Using the spin of an open shell in a 2-RDM bound: 7 electrons in 5 orbitals of the radical [CH]=NON=C

The radical C₂H₃N₂O (SMILES [CH]=NON=C, with its heavy atoms numbered from the left). Bond lengths in Å: C1–N2 1.23. We keep 7 electrons in 5 delocalized ROHF/6-31G orbitals of the doublet, named by their main parts, and freeze the other 30. Filled in the mean field: 1 = p(O) + π(C1–N2), 2 = sp(C1) − sp(N2), 3 = p(O) − π(C1–N2). Half filled: 4 = sp(C1) + sp(N2). Empty: 5 = π*(C1–N2).

H = Σ h_pq E_pq + ½ Σ (pq|rs)(E_pq E_rs − δ_qr E_ps), where E_pq = a_p†a_q + b_p†b_q, and a and b annihilate up and down electrons. Our bounds are for this finite model, defined by these rounded integrals, with h_pq = h_qp, (pq|rs) = (qp|rs) = (rs|pq) and all others zero. All energies are in millihartree.
h11 = −2939, h22 = −3163, h33 = −2767, h44 = −2395, h55 = −2571, h13 = 131, h15 = 208, h24 = 150, h35 = −272
(11|11) = 561, (11|22) = 380, (11|33) = 422, (11|44) = 280, (11|55) = 356, (22|22) = 647, (22|33) = 421, (22|44) = 389, (22|55) = 482, (33|33) = 426, (33|44) = 366, (33|55) = 442, (44|44) = 516, (44|55) = 442, (55|55) = 531
(12|12) = 13, (13|13) = 141, (14|14) = 4, (15|15) = 55, (23|23) = 21, (24|24) = 87, (25|25) = 37, (34|34) = 15, (35|35) = 126, (45|45) = 26
(11|13) = 114, (11|24) = −41, (11|35) = 96, (22|13) = −89, (22|15) = −87, (22|24) = −106, (22|35) = 89, (33|13) = −15, (33|15) = −17, (33|24) = −15, (33|35) = 28, (44|13) = −69, (44|15) = 9, (44|24) = 68, (44|35) = −71, (55|13) = −99, (55|15) = −40, (55|24) = −9, (55|35) = −3
(12|14) = −2, (12|23) = −15, (12|25) = −15, (12|34) = 2, (12|45) = 9, (13|15) = 50, (13|24) = 4, (13|35) = 23, (14|23) = 1, (14|25) = 8, (14|34) = −6, (14|45) = 5, (15|24) = 43, (15|35) = −58, (23|25) = 14, (23|34) = 2, (23|45) = −15, (24|35) = −75, (25|34) = −15, (25|45) = 4, (34|45) = −14

How cheaply can we narrow the window on the energy E of the lowest doublet, and how much comes from its spin alone? The variational 2-RDM (two-electron reduced density matrix) lower bound, or bootstrap, is a semidefinite program. Its unknowns are the one- and two-body moments (expectation values), and it minimizes ⟨H⟩ under conditions that the true state meets. The moments that it finds, the minimizer, need not be those of any state. They can be taken real, and averaged over spin rotations and the changes of orbitals' signs that leave H unchanged. For an open shell, averaging over rotations makes the program smaller but the bound weaker. We start with the sum rules ⟨N⟩ = 7, ⟨E_pq N⟩ = 7⟨E_pq⟩ and ⟨S²⟩ = ¾, and with ⟨O†O⟩ ≥ 0 for every O that removes two electrons (the P condition), adds two (Q) or moves one (G). Our plan from the start is to take the state with Sz = S in place of the average over rotations. In the first step we compare that with some cheap conditions, and then we set a target for the gap. At each later step we try further conditions, going on to larger ones, up to a limit, if none gains much. We shortlist them by their results, and from that list keep the cheapest that meets the target, or else the cheapest that gains at least two thirds as much as the best.

For orbital 1, say, α1 = a1†a1, β1 = b1†b1, α1′ = 1 − α1, n1 = E11, m1 = 2 − n1, q1 = n1 − 1, S1 is its spin, and s1 and d1 project on single and double occupation. A configuration lists the number of electrons in each orbital. The upper bound comes from a trial state, here the lowest doublet eigenvector, at −12040.202. Its main configurations, with their weights rounded down, are 22210 93.8%, 22012 2.3%, 21121 1.2%, 12112 0.88%, 22111 0.50%, 21220 0.39%. Numbers are computed in floating point unless they are called proved. Proved bounds are rounded outwards. Unproved energies and gains can be off by 1 in their last digit, as we round them so that they add up. Working uses the printed numbers, an expectation value given without working uses the unrounded moments, and a 0 may be a small number rounded.

Step 1. P, Q and G give −12044.145, which leaves a gap of 3.943. We show a few of the moments, rounded, in units of 10⁻⁴. We mostly pick ones that differ a lot from the trial state's, or that a test below depends on.
moment | meaning | trial state | minimizer
d5 | π*(C1–N2) doubly occupied | 360 | 474
m3n5 | holes in orbital 3 times electrons in π*(C1–N2) | 1310 | 1490
S1·S4 | spin correlation of orbital 1 and orbital 4 | −7 | 11
S3·S4 | spin correlation of orbital 3 and orbital 4 | −18 | 75
E54² | a pair from orbital 4 to π*(C1–N2) | −20 | −267
E42E53 | electrons from orbital 2 to orbital 4 and from orbital 3 to π*(C1–N2) | 1455 | 1639
E43E54 | electrons from orbital 3 to orbital 4 and from orbital 4 to π*(C1–N2) | 810 | 1254
Against the trial state, the minimizer changes the terms of H that move no electrons by +5.99. Among the others, it saves most on moving two electrons from orbitals 2 and 3 to orbital 4 and π*(C1–N2) (−2.92), then a pair from orbital 3 to π*(C1–N2) (−2.06), then an electron from orbital 3 to π*(C1–N2) (−0.91).

In this step we search separately for inequalities that involve the total spin, and reserve up to two numbered tests for them, even if other kinds of test promise more. To find the other numbered tests, we scan thousands of simple inequalities and equations at the minimizer, and pick a few that it breaks, favouring short ones with a large estimated gain.

(1) While orbital 4 holds one electron, the other orbitals have spin 0 or 1, to make ½ in all. Then S4·S = ½(S² + S4² − (S − S4)²) is ¾ or −¼. So S4·S ≤ ¾ s4.
⟨S4·S⟩ = ⟨¾ s4 + S1·S4 + S2·S4 + S3·S4 + S4·S5⟩ = ¾(9796) + 11 + (−29) + 75 + (−45) = 7359
⟨¾ s4 − S4·S⟩ = ¾(9796) − 7359 = −12, which is impossible. The trial state gives 56. Mixing in 12/68 ≈ 18% of the trial state would repair it, so alone it can close at most that much of the gap.

Erdahl's T1 condition is ⟨O†O + OO†⟩ ≥ 0 for any sum O of products of three annihilators. The three-body terms cancel.
(2) This tests the amplitude for moving an electron from orbital 3 to π*(C1–N2) with the T1 operators u = a3b4a5, v = a1b4a5 and w = a4a5b5, writing (u,v) for ⟨u†v + vu†⟩.
(u,u) = ⟨α3β4α5 + α3′β4′α5′⟩ = ⟨¼ m3 + ¼ n5 − ¼ m3q4 − ¼ m3n5 + ¼ q4n5 − ⅓ S3·S4 + ⅓ S3·S5 − ⅓ S4·S5⟩ = 60
(v,v) = ⟨α1β4α5 + α1′β4′α5′⟩ = ⟨¼ m1 + ¼ n5 − ¼ m1q4 − ¼ m1n5 + ¼ q4n5 − ⅓ S1·S4 + ⅓ S1·S5 − ⅓ S4·S5⟩ = 255
(w,w) = ⟨α4α5β5 + α4′α5′β5′⟩ = ⟨½ − ½ q4 − ½ n5 + d5 + ½ q4n5⟩ = 4919
(u,v) = ⟨−a3†a1 + a3†a1β4 + a3†a1α5⟩ = ⟨−⅙ E31 + ⅓ E31q4 + ⅙ E31n5 + ⅙ E41E34 − ⅙ E51E35⟩ = 111
(u,w) = ⟨−a4†b5†b4a3⟩ = ⟨−⅙ E53 − ⅙ E53q4 − ⅓ E43E54⟩ = −473
(v,w) = ⟨−a4†b5†b4a1⟩ = ⟨−⅙ E51 − ⅙ E51q4 − ⅓ E41E54⟩ = 209
For O = 8u − 4v + w, (O,O) = 64(60) + 16(255) + 4919 − 64(111) + 16(−473) − 8(209) = −3505, which is impossible. The trial state gives 2562.

(3) An orbital that is empty or doubly occupied acts as a spin ½ (Anderson's pseudospin), which adding a pair flips. W = ¼[(n4 − 1)(n5 − 1) − (E45² + E54²)] is a product of the pseudospins of orbital 4 and π*(C1–N2). It is ¼ or −¾ if neither is singly occupied, and otherwise 0. So W ≤ ¼(1 − s4).
⟨¼(1 − s4) − W⟩ = ⟨¼ + ¼ q4 − ¼ s4 − ¼ q4n5 + ½ E54²⟩ = 2500 + ¼(191) − ¼(9796) − ¼(125) + ½(−267) = −66, which is impossible. The trial state gives 49. So alone it can close at most 66/115 ≈ 57% of the gap.

T2 is like T1, but for products of a creator followed by two annihilators. T2′ extends T2 by letting each of its two squares add its own single annihilators, on any of the same orbitals, to O. Three sets in braces give the orbitals for each of O's three factors. Doublet or quartet limits O to that spin. We can ask that a few orbitals have a positive reduced density matrix, with only the electron numbers and spins that the other orbitals can complete. Its higher moments are new unknowns, shared with any other condition on those orbitals.
A condition's cost is its number of Lagrange multipliers: one for an equation or inequality, and r(r + 1)/2 for each spin block with r rows, which makes 1000 for P, Q and G. Its least eigenvalue is that of its matrix at the current minimizer, in the moments' units, with a row for each distinct product of operators. Its gain is the rise in the bound when we add it and solve again. A density matrix has a row for each allowed state. Higher moments are chosen to make the least eigenvalue as large as possible, even where kept conditions share them.
Instead of averaging over rotations, we can take the member |ψ⟩ of the multiplet with Sz = S. Its up and down moments are then separate unknowns, the sum rules say that N↑ − 4, N↓ − 3 and S₊ = Σ a_p†b_p annihilate it, and each block has one change in Sz instead of one spin.
To search for good orbitals for a type of condition, we estimate the gains of many choices, solve with up to three of the most promising, and list the best. Other candidates may just take the orbitals of a numbered test. In all we solve with 13 conditions, and list 10.
condition | cost | least eigenvalue | gain
(3) alone | 1 | – | 0.199
(1) alone | 1 | – | 0.016
(1) for every choice of orbitals | 5 | – | 0.016
T1 on {4}{5}{1,3,5} | 18 | −106 | 0.730
quartet T1 | 55 | −12 | 0.063
(2) for every choice of orbitals | 120 | – | 0.425
T2′ on {1,3,5}†{4}{3,5} | 231 | −144 | 1.262
density matrix of {2,3,4,5} | 296 | −14 | 2.852
doublet T1 on {4,5}{1,4,5}{1,2,3,4} | 300 | −119 | 1.419
P, Q and G for Sz = S | 2795 | – | 3.234
Taking Sz = S gains most in this table, but we put a low cap on the others' cost. Adding all of T1 instead would gain 2.670 at a cost of 875. As planned, we take Sz = S from now on, and the gap falls to 0.709. We set a target of 0.1.

Step 2. The unit is now 10⁻⁵.
moment | meaning | trial state | minimizer
s4 | orbital 4 singly occupied | 97991 | 97712
m3n5 | holes in orbital 3 times electrons in π*(C1–N2) | 13103 | 13423
α2 − β2 | spin density of orbital 2 | 1814 | 2064
α4 − β4 | spin density of orbital 4 | 97239 | 97023
E42E53 | electrons from orbital 2 to orbital 4 and from orbital 3 to π*(C1–N2) | 14548 | 15825

The negative eigenvalues of the whole T1 matrix, over spin orbitals, add up to −565 in those units, with most weight on products of the orbitals 345 (23%), 235 (21%), 245 (7%) and 255 (5%). Those of T2 add up to −4255, led by 5†35 (8%), 3†35 (6%), 5†45 (6%) and 2†35 (5%).

(4) In a doublet, the spins of orbitals 2 and 4 are correlated equally along every axis, since 3 S2z S4z − S2·S4 has spin 2, which can't couple ½ to ½.
⟨3 S2z S4z − S2·S4⟩ = ⟨−½ α2′α4 + ½ β2′α4 + ½ α2′β4 + a2†b4†b2a4 − ½ β2′β4⟩ = −½(220) + ½(2259) + ½(93) + 3 − ½(2178) = −20, which is impossible.

(5) This tests the amplitude for moving two electrons from orbitals 2 and 4 to orbital 3 and π*(C1–N2) with the T2 operators u = a2†b2b4, v = a2†b3b5 and w = a4†b2b4.
(u,u) = ⟨α2′β2β4 + α2β2′β4′⟩ = ⟨β2′ − α2′β2′ + α2′β4 − β2′β4⟩ = 2284 − 116 + 93 − 2178 = 83
(v,v) = ⟨α2′β3β5 + α2β3′β5′⟩ = ⟨β3′ − α2′β3′ + α2′β5 − β3′β5⟩ = 3812 − 81 + 117 − 3458 = 390
(w,w) = ⟨β2α4′β4 + β2′α4β4′⟩ = ⟨β4 + β2′α4 − β2′β4 − α4β4⟩ = 2580 + 2259 − 2178 − 2236 = 425
(u,v) = ⟨b3†b5†b4b2⟩ = 182
(u,w) = ⟨a4†a2β2′ − a4†a2β4⟩ = −54 − (−179) = 125
(v,w) = 0
For O = 7u − 3v − 2w, (O,O) = 49(83) + 9(390) + 4(425) − 42(182) − 28(125) + 12(0) = −1867, which is impossible. The trial state gives 258.

Braces limit O to some orbitals. Spin-resolved P, Q and G count only the part of O|ψ⟩ whose spin equals its Sz = M ≥ 0. With O′ = [S₊, O] and O″ = [S₊, O′], its squared norm is ⟨O†O⟩ − ⟨O′†O′⟩/(2M + 2) + ⟨O″†O″⟩/(2(2M + 2)(2M + 3)). The quadrupole sum rules say that all two-body operators of spin 2 have zero expectation in a doublet.
We solve with 21 conditions, and list 12. From a long list like this one we also drop some at random, but never the best of all.
condition | cost | least eigenvalue | gain
(5) with any coefficients | 6 | −30 | 0.013
quadrupole sum rules | 55 | – | 0.033
density matrix of {2,4,5} | 100 | – | 0.073
T2 on {1,2} | 116 | 185 | 0.000
T1 on {2,4}{3,5}{3,5} | 116 | −39 | 0.039
(5) for every choice of orbitals | 120 | – | 0.013
T2′ on {1,2} | 216 | 50 | 0.000
spin-resolved Q | 380 | 0 | 0.000
spin-resolved P | 380 | 1.8 | 0.000
T1 on {1,3,4,5} | 620 | −86 | 0.174
T2 on {2,4,5}†{2,5}{4,5} | 1020 | −35 | 0.043
spin-resolved G | 1600 | −40 | 0.036
We keep T1 on {1,3,4,5}, and the gap falls to 0.535.

Step 3. The unit is now 10⁻⁴.
moment | meaning | trial state | minimizer
m2 | holes in orbital 2 | 225 | 242
s4 | orbital 4 singly occupied | 9799 | 9780
α2 − β2 | spin density of orbital 2 | 181 | 198
α4 − β4 | spin density of orbital 4 | 9724 | 9709
E42E53 | electrons from orbital 2 to orbital 4 and from orbital 3 to π*(C1–N2) | 1455 | 1560

The negative eigenvalues of T1 add up to −53, led by 345 (28%), 235 (26%), 125 (6%) and 145 (6%). Those of T2 add up to −410, led by 5†35 (8%), 3†35 (7%), 5†45 (6%) and 4†35 (6%).

(6) In a doublet, the spins of orbital 2 and π*(C1–N2) are correlated equally along every axis, since S2·S5 − 3 S2z S5z has spin 2, which can't couple ½ to ½.
⟨S2·S5 − 3 S2z S5z⟩ = ⟨½ α2′α5 − ½ β2′α5 − ½ α2′β5 − a2†b5†b2a5 + ½ β2′β5⟩ = ½(22) − ½(130) − ½(12) − (−21) + ½(72) = −3, which is impossible.

We solve with 14 conditions, and list 10.
condition | cost | least eigenvalue | gain
quadrupole sum rules | 55 | – | 0.071
density matrix of {2,4,5} | 100 | – | 0.073
T2 on {1,2} | 116 | 19 | 0.000
spin-resolved Q | 380 | 0 | 0.000
spin-resolved P | 380 | 1.2 | 0.000
T2 on {1,3,5}†{3}{2,4} | 384 | −6.8 | 0.157
density matrices of {1,2,3}, {1,3,5}, {2,3,4} and {2,4,5} | 400 | – | 0.079
T1 on {2,3,4,5} | 620 | −5.8 | 0.060
T1 on {2,5}{1,3,4}{1,3,4} | 642 | −16 | 0.310
spin-resolved G | 1600 | −6.1 | 0.083
The last addition has raised the gain of the quadrupole sum rules from 0.033 to 0.071. We keep T1 on {2,5}{1,3,4}{1,3,4}, and the gap falls to 0.225.

Step 4. The unit is now 10⁻⁵.
moment | meaning | trial state | minimizer
m2 | holes in orbital 2 | 2245 | 2339
α2 − β2 | spin density of orbital 2 | 1814 | 1895
α4 − β4 | spin density of orbital 4 | 97239 | 97120
E42n5 | an electron from orbital 2 to orbital 4, times electrons in π*(C1–N2) | −1249 | −1116
E42E53 | electrons from orbital 2 to orbital 4 and from orbital 3 to π*(C1–N2) | 14548 | 14897
Against the trial state, the minimizer changes the terms of H that move no electrons by +0.635. Among the others, it saves most on moving two electrons from orbitals 2 and 3 to orbital 4 and π*(C1–N2) (−0.481), then two electrons from orbitals 1 and 2 to orbital 4 and π*(C1–N2) (−0.196).

The negative eigenvalues of T1 add up to −349, led by 235 (16%), 255 (15%), 345 (14%) and 245 (7%). Those of T2 add up to −2416, led by 3†25 (6%), 4†35 (6%), 5†34 (6%) and 5†35 (4%).

(7) This tests the amplitude for moving two electrons from orbitals 2 and 4 to orbital 3 and π*(C1–N2) with the T2 operators u = a2†b2b4, v = a4†b3b5, w = a2†b3b5 and x = a2†b1b5.
(u,u) = ⟨α2′β2β4 + α2β2′β4′⟩ = ⟨β2′ − α2′β2′ + α2′β4 − β2′β4⟩ = 90
(v,v) = ⟨β3α4′β5 + β3′α4β5′⟩ = ⟨β5 + β3′α4 − β3′β5 − α4β5⟩ = 87
(w,w) = ⟨α2′β3β5 + α2β3′β5′⟩ = ⟨β3′ − α2′β3′ + α2′β5 − β3′β5⟩ = 432
(x,x) = ⟨β1α2′β5 + β1′α2β5′⟩ = ⟨β1′ − β1′α2′ − β1′β5 + α2′β5⟩ = 152
(u,v) = 0
(u,w) = ⟨b3†b5†b4b2⟩ = 182
(u,x) = ⟨b1†b5†b4b2⟩ = −75
(v,w) = ⟨a4†a2β3′ − a4†a2β5⟩ = −109
(v,x) = ⟨−a4†b1†b3a2⟩ = 56
(w,x) = ⟨−b3†b1 + b3†b1α2′ + b3†b1β5⟩ = −97
For O = 8u − 5v − 4w + 3x, (O,O) = 64(90) + 25(87) + 16(432) + 9(152) − 80(0) − 64(182) + 48(−75) + 40(−109) − 30(56) − 24(−97) = −2745, which is impossible. The trial state gives 88.

We solve with 15 conditions, and list 12.
condition | cost | least eigenvalue | gain
(7) alone | 1 | – | 0.032
(7) with any coefficients | 10 | −24 | 0.034
quadrupole sum rules | 55 | – | 0.086
T1 on {2,4,5} | 92 | −20 | 0.015
spin-resolved Q | 380 | 0 | 0.000
spin-resolved P | 380 | 18 | 0.000
T2 on {2,4,5}†{4}{2,5} | 384 | −26 | 0.018
T2 on {1,3,5}†{3}{2,4} | 384 | −20 | 0.007
density matrices of {1,2,3}, {1,3,5}, {2,3,4} and {2,4,5} | 400 | – | 0.059
T1 on {2,4}{1,3,5}{1,3,5} | 642 | −105 | 0.215
T2 on {2,4,5} | 1422 | −26 | 0.021
spin-resolved G | 1600 | −44 | 0.036
The last addition has raised the gain of the quadrupole sum rules from 0.071 to 0.086. We keep T1 on {2,4}{1,3,5}{1,3,5}, and the gap falls to 0.010.

That meets the target. All three spin-resolved conditions and the quadrupole sum rules, in place of our additions, would leave 0.654. Leaving out each addition in turn would lose 0.000, 0.000 and 0.215. So T1 on {2,5}{1,3,4}{1,3,4}, the costliest that the target can spare, could now be dropped, which would save 642 and leave a gap of 0.010. For comparison, P, Q and G for Sz = S would leave 0.004 with all of T1 at a cost of 2660, or 0.000 with all of T2′ at a cost of 36960.

For the conditions that we kept, the Lagrange multipliers write H as a constant plus terms with nonnegative expectation values (a sum-of-squares certificate, too long to print). Rounding them and the trial state, checking in exact arithmetic and rounding the result outwards proves −12040.213 ≤ E ≤ −12040.202.
Evaluating the certificate in the trial state shows where the remaining gap is, rounded so as to add up: 0.002 in G and 0.008 in T1 on {2,4}{1,3,5}{1,3,5}. The other conditions have under 0.001 each.